Raising a 2-RDM bound without knowing the answer: 9 electrons in 8 orbitals of the radical [CH2]ON=C

The radical C₂H₄NO (SMILES [CH2]ON=C, with its heavy atoms numbered from the left). Bond lengths in Å: C1–O 1.34; O–N 1.37; C1–H5 1.07. We keep 9 electrons in 8 atom-centred combinations of ROHF/cc-pVDZ orbitals of the doublet, and freeze the other 22. They are 1 = sp(C1→O), 2 = sp(O→C1), 3 = sp(O→N), 4 = sp(N→O), 5 = sp(O), 6 = sp(C1→H5), 7 = s(H5), 8 = p(C1).

H = Σ h_pq E_pq + ½ Σ (pq|rs)(E_pq E_rs − δ_qr E_ps), where E_pq = a_p†a_q + b_p†b_q, and a and b annihilate up and down electrons. Our bounds are for this finite model, defined by these rounded integrals, with h_pq = h_qp, (pq|rs) = (qp|rs) = (rs|pq) and all others zero. Repulsion integrals under 10 were replaced by their mean field. All energies are in millihartree.
h11 = −3991, h22 = −5355, h33 = −5067, h44 = −3369, h55 = −4834, h66 = −3688, h77 = −2741, h88 = −3438, h12 = −554, h13 = −107, h14 = −66, h15 = −72, h16 = −187, h17 = −83, h23 = −172, h24 = −141, h25 = −240, h26 = 65, h27 = −54, h34 = −464, h35 = −161, h36 = −47, h37 = 21, h45 = −146, h46 = 7, h47 = −22, h56 = 91, h57 = −34, h67 = −425
(11|11) = 768, (11|22) = 568, (11|33) = 426, (11|44) = 285, (11|55) = 395, (11|66) = 636, (11|77) = 372, (11|88) = 541, (22|22) = 1106, (22|33) = 838, (22|44) = 415, (22|55) = 724, (22|66) = 403, (22|77) = 269, (22|88) = 418, (33|33) = 1021, (33|44) = 546, (33|55) = 753, (33|66) = 324, (33|77) = 237, (33|88) = 358, (44|44) = 908, (44|55) = 393, (44|66) = 249, (44|77) = 215, (44|88) = 253, (55|55) = 913, (55|66) = 296, (55|77) = 213, (55|88) = 339, (66|66) = 829, (66|77) = 511, (66|88) = 562, (77|77) = 803, (77|88) = 363, (88|88) = 516
(12|12) = 18, (15|15) = 13, (16|16) = 62, (18|18) = 41, (23|23) = 80, (25|25) = 46, (34|34) = 17, (35|35) = 72, (58|58) = 12, (67|67) = 15, (68|68) = 65
(11|12) = 36, (11|13) = −16, (11|14) = −10, (11|15) = −52, (11|16) = 25, (11|17) = 21, (11|24) = 12, (11|25) = 21, (11|35) = −29, (11|67) = −20, (22|12) = 16, (22|13) = 11, (22|16) = 29, (22|17) = 19, (22|23) = 17, (22|24) = 23, (22|25) = 40, (22|26) = −38, (22|34) = −15, (22|35) = −43, (22|45) = 19, (22|67) = −10, (33|12) = −11, (33|13) = 33, (33|15) = 25, (33|16) = 26, (33|17) = 14, (33|23) = 43, (33|24) = 11, (33|25) = −19, (33|26) = −29, (33|34) = 12, (33|35) = 62, (33|36) = −13, (33|37) = 14, (44|13) = 20, (44|14) = −10, (44|16) = 24, (44|23) = 32, (44|24) = −14, (44|25) = −24, (44|34) = 20, (44|35) = 45, (44|45) = −38, (55|12) = −15, (55|13) = 25, (55|15) = 41, (55|16) = 11, (55|17) = 16, (55|23) = −63, (55|24) = 18, (55|25) = 12, (55|26) = −27, (55|34) = −15, (55|45) = 26, (66|15) = −48, (66|16) = 14, (66|23) = 11, (66|25) = 13, (66|26) = 16, (66|35) = −18, (66|36) = −11, (77|15) = −23, (77|17) = −30, (77|23) = 11, (77|57) = −11, (77|67) = 25, (88|15) = −29, (88|25) = 15, (88|35) = −11
(13|35) = 12, (15|35) = 12, (16|23) = 12, (18|68) = 23, (23|25) = −27, (23|34) = 10, (25|35) = −40, (34|35) = 10

We want a good lower bound on the energy E of the lowest doublet, and will compare with a trial state only at the end. The variational 2-RDM (two-electron reduced density matrix) lower bound, or bootstrap, is a semidefinite program. Its unknowns are the one- and two-body moments (expectation values), and it minimizes ⟨H⟩ under conditions that the true state meets. The moments that it finds, the minimizer, need not be those of any state. They can be taken real, and averaged over spin rotations and the changes of orbitals' signs that leave H unchanged. For an open shell, averaging over rotations makes the program smaller but the bound weaker. We start with the sum rules ⟨N⟩ = 9, ⟨E_pq N⟩ = 9⟨E_pq⟩ and ⟨S²⟩ = ¾, and with ⟨O†O⟩ ≥ 0 for every O that removes two electrons (the P condition), adds two (Q) or moves one (G). At each step we try further conditions, going on to larger ones, up to a limit, if none gains much. We shortlist them by their results, and from that list keep the cheapest that gains at least two thirds as much as the best.

For orbital 1, say, α1 = a1†a1, β1 = b1†b1, α1′ = 1 − α1, n1 = E11, q1 = n1 − 1, and S1 is its spin. Numbers are computed in floating point unless they are called proved. Proved bounds are rounded outwards. Unproved energies and gains can be off by 1 in their last digit, as we round them so that they add up. Working uses the printed numbers, an expectation value given without working uses the unrounded moments, and a 0 may be a small number rounded.

Step 1. P, Q and G give −24275.520. We show a few of the moments, rounded, in units of 10⁻⁴.
moment | meaning | minimizer
q2 | excess electrons in sp(O→C1) | 2931
q1 | excess electrons in sp(C1→O) | −2884
q4 | excess electrons in sp(N→O) | −1558
q1q2 | excess electrons in sp(C1→O) times excess electrons in sp(O→C1) | −4691
q3q4 | excess electrons in sp(O→N) times excess electrons in sp(N→O) | −4098
q6q7 | excess electrons in sp(C1→H5) times excess electrons in s(H5) | −4068
S3·S4 | spin correlation of sp(O→N) and sp(N→O) | −4359
S6·S7 | spin correlation of sp(C1→H5) and s(H5) | −4292
S1·S2 | spin correlation of sp(C1→O) and sp(O→C1) | −3931
E76 | an electron from sp(C1→H5) to s(H5) | 9606
E43 | an electron from sp(O→N) to sp(N→O) | 9581
E21 | an electron from sp(C1→O) to sp(O→C1) | 9342

Erdahl's T1 condition is ⟨O†O + OO†⟩ ≥ 0 for any sum O of products of three annihilators. The three-body terms cancel. T2 is like T1, but for products of a creator followed by two annihilators. The negative eigenvalues of the whole T1 matrix, over spin orbitals, add up to −1560 in those units, with most weight on products of the orbitals 678 (10%), 128 (8%), 167 (3%) and 234 (3%). Those of T2 add up to −7527, led by 6†68 (2%), 8†67 (2%), 6†67 (2%) and 8†12 (2%).

To find the numbered tests, we scan thousands of simple inequalities at the minimizer, and pick a few that it breaks, favouring short ones with a large estimated gain.

(1) This tests the amplitude for moving an electron from sp(C1→O) to sp(C1→H5) with the T1 operators u = a1a2b8, v = b1a2a8 and w = a2b6a8, writing (u,v) for ⟨u†v + vu†⟩.
(u,u) = ⟨α1α2β8 + α1′α2′β8′⟩ = ⟨1 − α1 − α2 − β8 + α1α2 + α1β8 + α2β8⟩ = 10000 − 3558 − 6465 − 5012 + 29 + 1657 + 3361 = 12
(v,v) = ⟨β1α2α8 + β1′α2′α8′⟩ = ⟨1 − β1 − α2 − α8 + β1α2 + β1α8 + α2α8⟩ = 10000 − 3558 − 6465 − 5012 + 2649 + 1657 + 3121 = 2392
(w,w) = ⟨α2β6α8 + α2′β6′α8′⟩ = ⟨1 − α2 − β6 − α8 + α2β6 + α2α8 + β6α8⟩ = 10000 − 6465 − 5649 − 5012 + 3741 + 3121 + 2669 = 2405
(u,v) = ⟨−a1†b8†b1a8⟩ = 249
(u,w) = ⟨a8†b6†b8a1⟩ = −134
(v,w) = ⟨b6†b1 − b6†b1α2 − b6†b1α8⟩ = 98 − 70 − (−15) = 43
For O = 20u − 2v + w, (O,O) = 400(12) + 4(2392) + 2405 − 80(249) + 40(−134) − 4(43) = −8679, which is impossible.

(2) This tests the amplitude for moving an electron from sp(C1→O) to sp(C1→H5) with the T2 operators u = a8†a1a2, v = b8†b1a2 and w = b8†a2b6.
(u,u) = ⟨α1α2α8′ + α1′α2′α8⟩ = ⟨α8 + α1α2 − α1α8 − α2α8⟩ = 5012 + 29 − 1906 − 3121 = 14
(v,v) = ⟨β1α2β8′ + β1′α2′β8⟩ = ⟨β8 + β1α2 − β1β8 − α2β8⟩ = 5012 + 2649 − 1906 − 3361 = 2394
(w,w) = ⟨α2β6β8′ + α2′β6′β8⟩ = ⟨β8 + α2β6 − α2β8 − β6β8⟩ = 5012 + 3741 − 3361 − 2989 = 2403
(u,v) = ⟨a1†b8†b1a8⟩ = −249
(u,w) = ⟨−a8†b6†b8a1⟩ = 134
(v,w) = ⟨−b6†b1α2 + b6†b1β8⟩ = −70 + 119 = 49
For O = 18u + 2v − w, (O,O) = 324(14) + 4(2394) + 2403 + 72(−249) − 36(134) − 4(49) = −6433, which is impossible.

Braces limit O to some orbitals. Three sets in braces give the orbitals for each of O's three factors. Doublet or quartet limits O to that spin. We can ask that a few orbitals have a positive reduced density matrix, with only the electron numbers and spins that the other orbitals can complete. Its higher moments are new unknowns, shared with any other condition on those orbitals.
A condition's cost is its number of Lagrange multipliers: one for an equation or inequality, and r(r + 1)/2 for each spin block with r rows, which makes 6304 for P, Q and G. Its least eigenvalue is that of its matrix at the current minimizer, in the moments' units, with a row for each distinct product of operators. Its gain is the rise in the bound when we add it and solve again. A density matrix has a row for each allowed state. Higher moments are chosen to make the least eigenvalue as large as possible, even where kept conditions share them.
To search for good orbitals for a type of condition, we estimate the gains of many choices, solve with up to three of the most promising, and list the best. Other candidates may just take the orbitals of a numbered test. In all we solve with 12 conditions, and list 8.
condition | cost | least eigenvalue | gain
(1) with any coefficients | 6 | −22 | 0.187
T2 on {8}†{2}{1,6} | 13 | −45 | 0.249
quartet T1 on {1,2,3,4,5,6} | 210 | −11 | 0.188
doublet T1 on {8}{1,6}{2,3,4,5,7} | 210 | −52 | 0.864
T1 on {1,2,3,6,8} | 875 | −50 | 0.687
density matrix of {1,2,6,8} | 944 | −1.2 | 1.156
density matrix of {1,2,7,8} | 944 | −1.2 | 1.209
T1 on {1,6}{2,7,8}{2,3,5,7,8} | 1074 | −52 | 2.236
We keep T1 on {1,6}{2,7,8}{2,3,5,7,8}, and the bound rises to −24273.284.

Step 2. From here on we mostly pick moments that have changed a lot, or that a test below depends on.
moment | meaning | last minimizer | minimizer
S3·S8 | spin correlation of sp(O→N) and p(C1) | 78 | 84
S4·S8 | spin correlation of sp(N→O) and p(C1) | −78 | −26
S6·S8 | spin correlation of sp(C1→H5) and p(C1) | 480 | 356
E32 | an electron from sp(O→C1) to sp(O→N) | 350 | 384
E76 | an electron from sp(C1→H5) to s(H5) | 9606 | 9616

The negative eigenvalues of T1 add up to −1337, led by 348 (8%), 128 (7%), 678 (6%) and 234 (3%). Those of T2 add up to −6121, led by 8†34 (2%), 1†12 (2%), 8†12 (2%) and 2†12 (2%).

(3) This tests the amplitude for moving an electron from sp(C1→O) to sp(O→N) with the T2 operators u = a8†a3a4, v = a8†a1a4 and w = a8†a4a7.
(u,u) = ⟨α3α4α8′ + α3′α4′α8⟩ = ⟨α8 + α3α4 − α3α8 − α4α8⟩ = 5
(v,v) = ⟨α1α4α8′ + α1′α4′α8⟩ = ⟨α8 + α1α4 − α1α8 − α4α8⟩ = 2473
(w,w) = ⟨α4α7α8′ + α4′α7′α8⟩ = ⟨α8 + α4α7 − α4α8 − α7α8⟩ = 2647
(u,v) = ⟨a3†a1α4 − a3†a1α8⟩ = 161
(u,w) = ⟨−a7†a3α4 + a7†a3α8⟩ = −126
(v,w) = ⟨−a7†a1α4 + a7†a1α8⟩ = −12
For O = 19u − v + w, (O,O) = 361(5) + 2473 + 2647 − 38(161) + 38(−126) − 2(−12) = −3957, which is impossible.

T2′ extends T2 by letting each of its two squares add its own single annihilators, on any of the same orbitals, to O. The Brillouin conditions are ⟨[H, E_pq]⟩ = 0, which holds in any eigenstate.
We solve with 24 conditions, and list 12. From a long list like this one we also drop some at random, but never the best of all.
condition | cost | least eigenvalue | gain
(3) with any coefficients | 6 | −11 | 0.052
T2 on {8}†{4}{1,3,7} | 27 | −37 | 0.135
Brillouin conditions | 28 | – | 0.083
T1 on {1,2,6,7,8} | 875 | −33 | 0.560
density matrix of {1,2,7,8} | 944 | −1.1 | 0.748
T1 on {2,3}{2,3,4}{1,3,4,5,6,7,8} | 1312 | −28 | 0.464
doublet T1 on {1,6}{2,6,7}{1,2,3,4,5,7} | 1326 | −20 | 0.766
T1 on {1,2,3,4,5,6} | 2695 | −25 | 1.174
T2′ on {1,2,3,8} | 2928 | −50 | 0.313
T2′ on {1,2,3,4} | 2928 | −26 | 0.466
T1 on {1,2,3,4,5,6,7} | 6958 | −30 | 2.732
T2′ on {1,2,3,4,7,8}†{1,2,3}{2,4,8} | 7731 | −53 | 1.170
We keep T1 on {1,2,3,4,5,6,7}, and the bound rises to −24270.552.

Step 3.
moment | meaning | last minimizer | minimizer
q3q4 | excess electrons in sp(O→N) times excess electrons in sp(N→O) | −4096 | −4111
q3q8 | excess electrons in sp(O→N) times excess electrons in p(C1) | 4 | −6
S1·S6 | spin correlation of sp(C1→O) and sp(C1→H5) | 127 | 97
S2·S6 | spin correlation of sp(O→C1) and sp(C1→H5) | −134 | −107
E21 | an electron from sp(C1→O) to sp(O→C1) | 9344 | 9359

The negative eigenvalues of T1 add up to −384, led by 348 (23%), 128 (17%), 678 (12%) and 138 (3%). Those of T2 add up to −2058, led by 8†34 (4%), 1†18 (3%), 2†28 (3%) and 8†67 (3%).

(4) This tests the amplitude for moving an electron from sp(O→N) to s(H5) with the T1 operators u = a3a4b8, v = a1a3b8 and w = a4a7b8.
(u,u) = ⟨α3α4β8 + α3′α4′β8′⟩ = ⟨1 − α3 − α4 − β8 + α3α4 + α3β8 + α4β8⟩ = 2
(v,v) = ⟨α1α3β8 + α1′α3′β8′⟩ = ⟨1 − α1 − α3 − β8 + α1α3 + α1β8 + α3β8⟩ = 2286
(w,w) = ⟨α4α7β8 + α4′α7′β8′⟩ = ⟨1 − α4 − α7 − β8 + α4α7 + α4β8 + α7β8⟩ = 2638
(u,v) = ⟨a4†a1 − a4†a1α3 − a4†a1β8⟩ = −127
(u,w) = ⟨a7†a3 − a7†a3α4 − a7†a3β8⟩ = −130
(v,w) = ⟨a4†a7†a3a1⟩ = 27
For O = 19u + v + w, (O,O) = 361(2) + 2286 + 2638 + 38(−127) + 38(−130) + 2(27) = −4066, which is impossible.

We solve with 11 conditions, and list 10.
condition | cost | least eigenvalue | gain
(4) alone | 1 | – | 0.080
Brillouin conditions | 28 | – | 0.025
T1 on {8}{1,4}{3,7} | 46 | −33 | 0.197
density matrix of {1,2,3,8} | 944 | −0.81 | 0.335
quartet T1 | 1596 | −5.3 | 0.082
doublet T1 on {2,7,8}{1,2,6,7,8}{1,4,5,6,7,8} | 3240 | −30 | 0.315
T1 on {2,7,8}{1,2,6,7,8}{1,4,5,6,7,8} | 3646 | −30 | 0.449
doublet T1 | 14196 | −52 | 0.887
all of T1 | 15792 | −52 | 0.918
T2′ on {1,2,4,5,6,8}†{2,4,6,8}{1,4,6,7,8} | 23670 | −42 | 1.779
We keep T2′ on {1,2,4,5,6,8}†{2,4,6,8}{1,4,6,7,8}, and the bound rises to −24268.773.

Step 4.
moment | meaning | last minimizer | minimizer
S1·S8 | spin correlation of sp(C1→O) and p(C1) | 311 | 199
S2·S8 | spin correlation of sp(O→C1) and p(C1) | −341 | −203
S3·S8 | spin correlation of sp(O→N) and p(C1) | 85 | 29
E21 | an electron from sp(C1→O) to sp(O→C1) | 9359 | 9364
E76 | an electron from sp(C1→H5) to s(H5) | 9625 | 9628

The negative eigenvalues of T1 add up to −271, led by 348 (22%), 678 (20%), 128 (11%) and 668 (5%).

condition | cost | least eigenvalue | gain
doublet T1 on {8}{3,4,6,7,8}{1,2,3,4,5,6,7} | 1128 | −42 | 0.106
quartet T1 | 1596 | −2.4 | 0.004
all of T1 | 15792 | −44 | 0.189
We keep all of T1, and the bound rises to −24268.584.

We stop here, as the conditions' gains have become small next to their total so far.

How much is still missing? The bound has risen by 6.936, while the sum of T2's negative eigenvalues, in units of 10⁻⁴, has gone from −7527 to −594. But that sum can't see what T2 itself misses, so a small one doesn't mean a small gap. To know, we need an upper bound.
A configuration lists the number of electrons in each orbital. The upper bound comes from a trial state, here the lowest doublet eigenvector, at −24266.373. Its main configurations, with their weights rounded down, are 11112111 17.1%, 02112111 12.7%, 11202111 8.8%, 11112201 7.9%, 02112201 6.4%, 02202111 5.4%. So the gap was 9.147 and is now 2.211, with 76% of it closed.

These four additions cost 47494. Leaving out each addition in turn would lose 0.000, 0.000, 1.050 and 0.189. So T1 on {1,2,3,4,5,6,7}, for one, could now be dropped. For comparison, P, Q and G would leave 3.261 with all of T1 at a cost of 15792, or 0.123 with all of T2′ at a cost of 164856.

For the member of the multiplet with Sz = S, which S₊ annihilates, instead of the average over rotations, P, Q and G alone would cost 18200 and leave an energy gap of 5.088.

For the conditions that we kept, the Lagrange multipliers write H as a constant plus terms with nonnegative expectation values (a sum-of-squares certificate, too long to print). Rounding them and the trial state, checking in exact arithmetic and rounding the result outwards proves −24268.585 ≤ E ≤ −24266.373.
Evaluating the certificate in the trial state shows where the remaining gap is, rounded so as to add up: 0.005 in P, 0.334 in Q, 0.541 in G, 0.187 in T1 on {1,2,3,4,5,6,7}, 0.426 in T2′ on {1,2,4,5,6,8}†{2,4,6,8}{1,4,6,7,8} and 0.718 in all of T1. The other condition has under 0.001.